Weighted clusters for the spin-1/2 XXZ model in a field on the rectangular lattice, J = (0.8, 1), Δ = 3, h = 5

Spins 1/2 sit on the infinite rectangular lattice (a square lattice of coupled chains). Its 2D cell has one site (A), and A(1,0) is A shifted by (1,0) cells. Each cell's two bonds form two symmetry classes:
class 1, J₁ = 0.8: A–A(1,0) (making chains)
class 2, J₂ = 1: A–A(0,1) (making chains)
H = Σ J (SˣᵢSˣⱼ + SʸᵢSʸⱼ + Δ SᶻᵢSᶻⱼ) − h Σ Sᶻᵢ counts each bond once, with Δ = 3, h = 5 and ħ = 1. Bound the ground-state energy per site, e.

Bounds are rounded outwards (lower ones down, upper ones up), and a tiny safety margin can shift even round values. Unless stated otherwise, gaps and percentages come from the printed numbers.

Let t₁, t₂ be the means of ⟨SˣSˣ + SʸSʸ⟩ over each class, z₁, z₂ those of ⟨SᶻSᶻ⟩ over each class and m that of ⟨Sᶻ⟩ over the sites. Then e = 0.8 t₁ + t₂ + 2.4 z₁ + 3z₂ − 5m. Let each bond take the field (25/18)|J| from each end. One bond splits by its total Sᶻ, with levels −1, −0.2, −23/45, 77/45 in class 1; −1.25, −0.25, −23/36, 77/36 in class 2. Term by term, e ≥ −1 − 1.25 = −2.2500.

Any state bounds e from above. These repeat a unit along the given cell vectors, perhaps with commuting or disjoint gates on top, so that interval arithmetic can evaluate them on the infinite lattice.
optimized unit | repeated by | e ≤
two unentangled spins | (1,1) (1,−1) | −1.35 + 10⁻⁶
two spins with 4 commuting gates exp(−iθSᶻSᶻ), one a bond, in local axes | (1,1) (1,−1) | −1.3998
one 16-site cluster | (4,0) (1,4) | −1.4177
one 16-site cluster joined by three 4-site gates | (4,0) (1,4) | −1.4348

For Anderson's cluster bound, spread one cell's total couplings, 0.8 for t₁, 1 for t₂, 2.4 for z₁, 3 for z₂ and −5 for m, over the matching terms in a cluster, to make an operator W. Averaged over its symmetry copies, ⟨W⟩ = e in the ground state, so e ≥ λ for its lowest eigenvalue λ. The weights can be tuned, and other terms added with weights that cancel over equivalent places, since neither changes that average. These are six of 43 clusters tried with tuned weights, each the best trade-off of bound and simplicity in its size range, except V, picked as a weaker contrast:
I, A with its four neighbours: A, A(0,1), A(0,−1), A(1,0), A(−1,0)
II, A with its four neighbours and two further sites: A, A(−1,0), A(1,0), A(0,1), A(0,−1), A(−1,1), A(−1,−1)
III, a class-2 bond with its six neighbours: A, A(0,1), A(0,−1), A(0,2), A(1,0), A(−1,0), A(1,1), A(−1,1)
IV, a square with its eight neighbours: A, A(1,0), A(1,1), A(0,1), A(−1,0), A(2,0), A(−1,1), A(2,1), A(0,−1), A(1,−1), A(0,2), A(1,2)
V, a class-1 bond with its six neighbours and four further sites: A, A(1,0), A(−1,0), A(2,0), A(0,1), A(0,−1), A(1,1), A(1,−1), A(0,2), A(0,−2), A(1,2), A(1,−2)
VI, a class-2 bond with its six neighbours and six further sites: A, A(0,1), A(0,−1), A(0,2), A(0,−2), A(0,3), A(1,0), A(−1,0), A(1,1), A(−1,1), A(1,−1), A(−1,−1), A(1,2), A(−1,2)

The table has certified lower bounds on e, with the number of free weights in brackets. The gap is from a row's best bound to the best trial state's energy, relative to that energy's magnitude, 1.4348.
cluster | sites | bonds by class | equal weights | tuned weights | added pair terms | added three-site terms | gap | seconds
I | 5 | 2+2 | −2.9475 | −1.6407 (2) | none free | none free | 14% | 0.2
II | 7 | 4+4 | −1.9334 | −1.5704 (10) | −1.5637 (16) | −1.5430 (55) | 7.5% | 0.7
III | 8 | 4+5 | −1.9730 | −1.5489 (6) | −1.5450 (8) | −1.5292 (25) | 6.6% | 1
IV | 12 | 8+8 | −1.7722 | −1.5253 (10) | −1.5207 (20) | −1.5116 (119) | 5.4% | 30
V | 12 | 7+8 | −1.8320 | −1.5350 (11) | −1.5285 (21) | −1.5129 (115) | 5.4% | 40
VI | 14 | 8+11 | −1.8923 | −1.5226 (14) | −1.5168 (38) | not run | 5.7% | 19
On IV, tuned weights close 73% of the gap from −1.7722, added pair terms 1.4% and added three-site terms 2.7%.

Number the sites of IV from 1 to 12. Each row's terms share its weight evenly.
for | terms | equal weight | mean in a ground state of that W | tuned weight
t₁ | 1–2, 3–4 | 0.2 | −0.196 | 0.5
t₁ | 1–5, 2–6, 3–8, 4–7 | 0.4 | −0.076 | 0.31
t₁ | 9–10, 11–12 | 0.2 | −0.012 | −0.01
t₂ | 1–4, 2–3 | 0.25 | −0.287 | 0.57
t₂ | 1–9, 2–10, 3–12, 4–11 | 0.5 | −0.089 | 0.44
t₂ | 5–7, 6–8 | 0.25 | −0.011 | −0.01
z₁ | 1–2, 3–4 | 0.6 | −0.173 | 0.95
z₁ | 1–5, 2–6, 3–8, 4–7 | 1.2 | 0.009 | 1.21
z₁ | 9–10, 11–12 | 0.6 | 0.232 | 0.24
z₂ | 1–4, 2–3 | 0.75 | −0.198 | 1.2
z₂ | 1–9, 2–10, 3–12, 4–11 | 1.5 | 0.006 | 1.53
z₂ | 5–7, 6–8 | 0.75 | 0.237 | 0.27
m | 1, 2, 3, 4 | −5/3 | 0.030 | −3.48
m | 5, 6, 7, 8 | −5/3 | 0.487 | −0.68
m | 9, 10, 11, 12 | −5/3 | 0.482 | −0.84
Equal weights let m be 0.030 on site 1 but 0.487 on the equivalent site 5. Tuning gives these two terms the weights −0.87 and −0.17, and both means become 0.225 in a mixture of the tuned W's lowest states. For total Sᶻ = 1, 2, 3, 4, 5, W's lowest levels are −1.5030, −1.5251, −1.5253, −1.5098, −1.4453, and no other sector goes below the least of them. With these rounded weights, interval Cholesky factorization proves W ≥ −1.5254, so e ≥ −1.5254. The table's −1.5253 comes from a separate certificate, with the weights tuned to seven decimals.

That optimum still tells apart operators that the lattice makes equivalent. Added terms equalize the sets (a) and (b) in turn, each the best of up to four tried, using six of the ten further free weights.
set | added terms | mean just before its turn | weight
(a) | SˣSˣ + SʸSʸ on 1–3, 2–4 | 0.122 | −0.13
(a) | SˣSˣ + SʸSʸ on 1–7, 2–8, 3–6, 4–5 | 0.122 | −0.06
(a) | SˣSˣ + SʸSʸ on 1–10, 2–9, 3–11, 4–12 | 0.125 | 0.03
(a) | SˣSˣ + SʸSʸ on 5–9, 6–10, 7–11, 8–12 | 0.160 | 0.16
(b) | Sᶻ₁Sᶻ₃, Sᶻ₂Sᶻ₄ | 0.062 | −0.06
(b) | Sᶻ₂Sᶻ₈, Sᶻ₃Sᶻ₆, Sᶻ₄Sᶻ₅, Sᶻ₁Sᶻ₇ | 0.061 | −0.03
(b) | Sᶻ₁Sᶻ₁₀, Sᶻ₄Sᶻ₁₂, Sᶻ₂Sᶻ₉, Sᶻ₃Sᶻ₁₁ | 0.063 | 0.03
(b) | Sᶻ₅Sᶻ₉, Sᶻ₇Sᶻ₁₁, Sᶻ₆Sᶻ₁₀, Sᶻ₈Sᶻ₁₂ | 0.079 | 0.06
The 15 earlier weights are now 0.45, 0.36, −0.01, 0.54, 0.47, −0.01, 1.04, 1.22, 0.14, 1.2, 1.66, 0.14, −3.58, −0.6, −0.82. With this rounding, W ≥ −1.5215, so e ≥ −1.5215, a gain of 0.0039. With unrounded weights, the two steps bring 88% and 12% of the gain. The table's −1.5207 comes from a separate certificate, with all 20 free weights tuned to seven decimals.

The best lower bound is the table's entry for IV with added three-site terms, whose certificate isn't printed. So −1.5116 ≤ e ≤ −1.4348, which is 0.0848 to 0.1616 below the unentangled state's −1.35. Diagonalizing 16 sites with periods (4,0) (0,4) gives an uncertified −1.4995.
uncertified mean | optimum of cluster IV | best trial state | difference × coefficient in e
t₁ | −0.1660 | −0.0538 | 0.0898
t₂ | −0.1930 | −0.1480 | 0.0450
z₁ | −0.0096 | −0.1101 | −0.2412
z₂ | −0.0154 | −0.1182 | −0.3084
m | 0.2233 | 0.1250 | 0.4915
The last column adds up to 0.0767, which differs from cluster IV's gap of 0.0768 owing to rounding.

Retuning cluster IV, without added terms, at other values of h gives these bounds, beside some of its uncertified means:
h | e ≥ | m
2 | −1.4080 | 0.01
3 | −1.4143 | 0.01
4 | −1.4234 | 0.01
6 | −1.7958 | 0.32
7 | −2.1667 | 0.42
9 | −3.1501 | 0.50
Used as a trial state at another h, the original ground state has energy e + (−m)(h − 5), which can't be below that row's bound. Since e ≤ −1.4348, h = 6 gives m ≤ (−1.7958 + 1.4348)/(−1) ≤ 0.361 and h = 4 gives m ≥ (−1.4234 + 1.4348)/1 ≥ 0.011.